Smearing bounds for a quantum plasma of two species

Point charges Z fill space on a rigid background of charge density −3/(4πr_s³), with Coulomb forces, in Hartree units. We bound the ground-state energy per particle, ε, at r_s = 0.06, 0.2, 1.5 and 4.

Species | Fixed share | Z | Mass | Statistics
A | 0.8 | 2 | 1 | Fermi, two flavours
B | 0.2 | 5 | 4 | Fermi, one flavour

Bounds are rounded outwards (lower ones down, upper ones up), and each species' trial energy is rounded up. Gaps come from the printed numbers.

Following Lieb and Narnhofer, smear each charge over a radius R, with a share Q(y) of it within yR. By Newton's theorem that lowers the repulsion, and with the self-energies Z²α/R added the electrostatic energy is positive. Here α = (1 + ∫₀¹Q²/y² dy)/2. The background costs ZβR²/(2r_s³) more, with β = ∫₀¹y² dQ. The best R = r_s∛(Zα/β) bounds the potential energy by −cZ^(5/3)/r_s, where c = (3/2)∛(α²β).

(a) The density ∝ (1 + 3y) has Q = (4/13)y³ + (9/13)y⁴, so Q²/y² = (16/169)y⁴ + (72/169)y⁵ + (81/169)y⁶. Then 2α = 1 + 16/845 + 12/169 + 81/1183 = 6852/5915, and β = 12/65 + 6/13 = 42/65. So ∛(α/β) = 0.9642 and c ≤ 0.9011.

(b) The density ∝ (1 − y²)²/y has Q = 3y² − 3y⁴ + y⁶, so Q²/y² = 9y² − 18y⁴ + 15y⁶ − 6y⁸ + y¹⁰. Then 2α = 1 + 3 − 18/5 + 15/7 − 2/3 + 1/11 = 2272/1155, and β = 3/2 − 2 + 3/4 = 1/4. So ∛(α/β) = 1.579 and c ≤ 0.9346.

(c) The density ∝ (1 + 2y)(1 − y³) has Q = (7/8)y³ + (21/16)y⁴ − (7/16)y⁶ − (3/4)y⁷, so Q²/y² = (49/64)y⁴ + (147/64)y⁵ + (441/256)y⁶ − (49/64)y⁷ − (315/128)y⁸ − (63/32)y⁹ + (49/256)y¹⁰ + (21/32)y¹¹ + (9/16)y¹². Then 2α = 1 + 49/320 + 49/128 + 63/256 − 49/512 − 35/128 − 63/320 + 49/2816 + 7/128 + 9/208 = 487389/366080, and β = 21/40 + 7/8 − 21/64 − 7/12 = 469/960. So ∛(α/β) = 1.109 and c ≤ 0.9007.

The uniform ball has α = β = 3/5 and c = 9/10, the best of these. Here ⟨Z^(5/3)⟩ = 0.8 × 3.1748 + 0.2 × 14.620 = 5.4638, which one radius for all would raise to ∛(⟨Z²⟩²⟨Z⟩) = ∛(8.2² × 2.6) = 5.5916. Ideal Fermi seas bound the kinetic energy by (0.8 × 0.50360 + 0.2 × 0.079312)/r_s² = 0.41874/r_s². From above, fermions take the best of a Fermi sea, a polarized one and a polarized determinant of Gaussians on a bcc lattice. The species are either mixed but independent, or apart in neutral domains, and the table has each one's energy per particle.

r_s | 0.06 | 0.2 | 1.5 | 4
ε ≥, uniform balls of one radius | 32.44 | −14.70 | −3.169 | −1.232
ε ≥, (a) | 34.25 | −14.15 | −3.097 | −1.205
ε ≥, (b) | 31.20 | −15.07 | −3.219 | −1.251
ε ≥, (c) | 34.29 | −14.14 | −3.095 | −1.205
ε ≥, uniform balls with R ∝ ∛Z | 34.35 | −14.12 | −3.093 | −1.204
A mixed | 119.27 (sea) | 6.41 (sea) | −0.712 (crystal) | −0.397 (crystal)
B mixed | −88.32 (crystal) | −35.99 (crystal) | −5.784 (crystal) | −2.251 (crystal)
ε ≤, mixed | 77.76 | −2.07 | −1.726 | −0.767
A apart | 169.12 (sea) | 10.13 (sea) | −0.738 (crystal) | −0.446 (crystal)
B apart | −105.16 (crystal) | −46.74 (crystal) | −7.819 (crystal) | −3.064 (crystal)
ε ≤, apart | 114.27 | −1.24 | −2.154 | −0.969
best gap/(0.9⟨Z^(5/3)⟩/r_s) | 53% | 49% | 29% | 19%

With each species in its own neutral domain, the kinetic bound becomes 0.58685/r_s², so ε ≥ 81.05 at r_s = 0.06. That exceeds the upper bound, so there they don't separate in that way.